Sharing out the kinetic energy in Li₂H₂⁷⁺ as a rhombus

Nuclei 1,2 (charge 3) are at height z = 0, 1 from the z axis, at azimuths 0° and 180°; nucleus 3 (charge 1) is at (0,0,2); nucleus 4 (charge 1) is at (0,0,−2). They are held fixed. An electron in ℝ³, at distances r₁, …, r₄ from them, has H = −½Δ − 3/r₁ − 3/r₂ − 1/r₃ − 1/r₄ in atomic units. How well do fragments of fewer than 4 nuclei bound its ground energy E from below?

Bounds are rounded outwards (lower ones down, upper ones up). Gaps, and the percentages of them closed, come from the printed bounds.

The point group D₂h makes the sites within {1,2} and {3,4} equivalent. The distances are
site | to 1 | to 2 | to 3 | to 4
1 | 0 | 2 | 2.24 | 2.24
3 | 2.24 | 2.24 | 0 | 4

If H is an average of Hamiltonians with charges on fewer sites, E is at least the average of their ground energies, since H's ground state is a trial state for each of these fragments. If each fragment's weight is shared among its images under D₂h, it's enough to match the total charges 6 on {1,2} and 2 on {3,4}. Single atoms do best with charge 8 each and the weights 3/4 and 1/4, which gives E ≥ −32. For more sites, a search with linear programs picks weights, and charges in steps of 0.5. Pairs are certified in spheroidal coordinates, larger fragments by Birman–Schwinger.

With nearest-neighbour pairs:
−½Δ − 4/r₁ − 4/r₂ (sites 2 apart) ≥ −10.05, weight 1/2
−½Δ − 4/r₁ − 4/r₃ (sites 2.24 apart) ≥ −9.81, weight 1/2
The charges add up: (1/2)(8) + (1/2)(4) = 6 on {1,2}; (1/2)(4) = 2 on {3,4}. So E ≥ −(1/2)(10.05) − (1/2)(9.81) ≥ −9.93.

With all pairs:
−½Δ − 4/r₁ − 4/r₂ (sites 2 apart) ≥ −10.05, weight 3/4
−½Δ − 4/r₃ − 4/r₄ (sites 4 apart) ≥ −9.01, weight 1/4
The charges add up: (3/4)(8) = 6 on {1,2}; (1/4)(8) = 2 on {3,4}. So E ≥ −(3/4)(10.05) − (1/4)(9.01) ≥ −9.79.

With triples:
−½Δ − 3/r₁ − 3/r₂ − 2/r₃ (sites 2, 2.24, 2.24 apart) ≥ −7.05, weight 1
Its images average to H, so E ≥ −7.05.

All 4 nuclei together, with 18 Sturmian shells each, give −7.040 ≤ E ≤ −6.984 in 3.5 s. Gaps are measured from −6.984.
fragments | site sets tried | lower | gap/(−E) | previous gap closed | added time
atoms | 2 | −32 | 358% | – | –
nearest-neighbour pairs | 2 | −9.93 | 42% | 88% | 0.2 s
all pairs | 3 | −9.79 | 40% | 5% | 0.1 s
triples | 2 | −7.05 | 0.95% | 98% | 10 s
About 41% of the last gap is slack in the fragments' own floors, judging by uncertified energies.

By weight, the chosen pairs are 2.50 apart, against 2.49 over all 6 pairs. Searching again without one pair and its equivalents takes −9.79 to −18.90 for {1,2} and −9.93 for {3,4}. The pair bound lets each fragment choose its own state, with these uncertified moments:
state | ⟨−½Δ⟩ | ⟨1/r⟩ at 1,2 | ⟨1/r⟩ at 3,4
{1,2}, charges 4, 4 | 7.79 | 2.23 | –
{3,4}, charges 4, 4 | 8.00 | – | 2.12
all 4 | 4.1 | 1.70 | 0.456
On average they pay 7.84 of kinetic energy for 17.6 of attraction, where the real state pays 4.1 for 11.1.

The nuclei repel by at least 10.11, so the −9.93 from nearest-neighbour pairs, unlike the atoms' bound, puts this geometry above −4.5, the energy of Li²⁺ and 3 distant bare nuclei.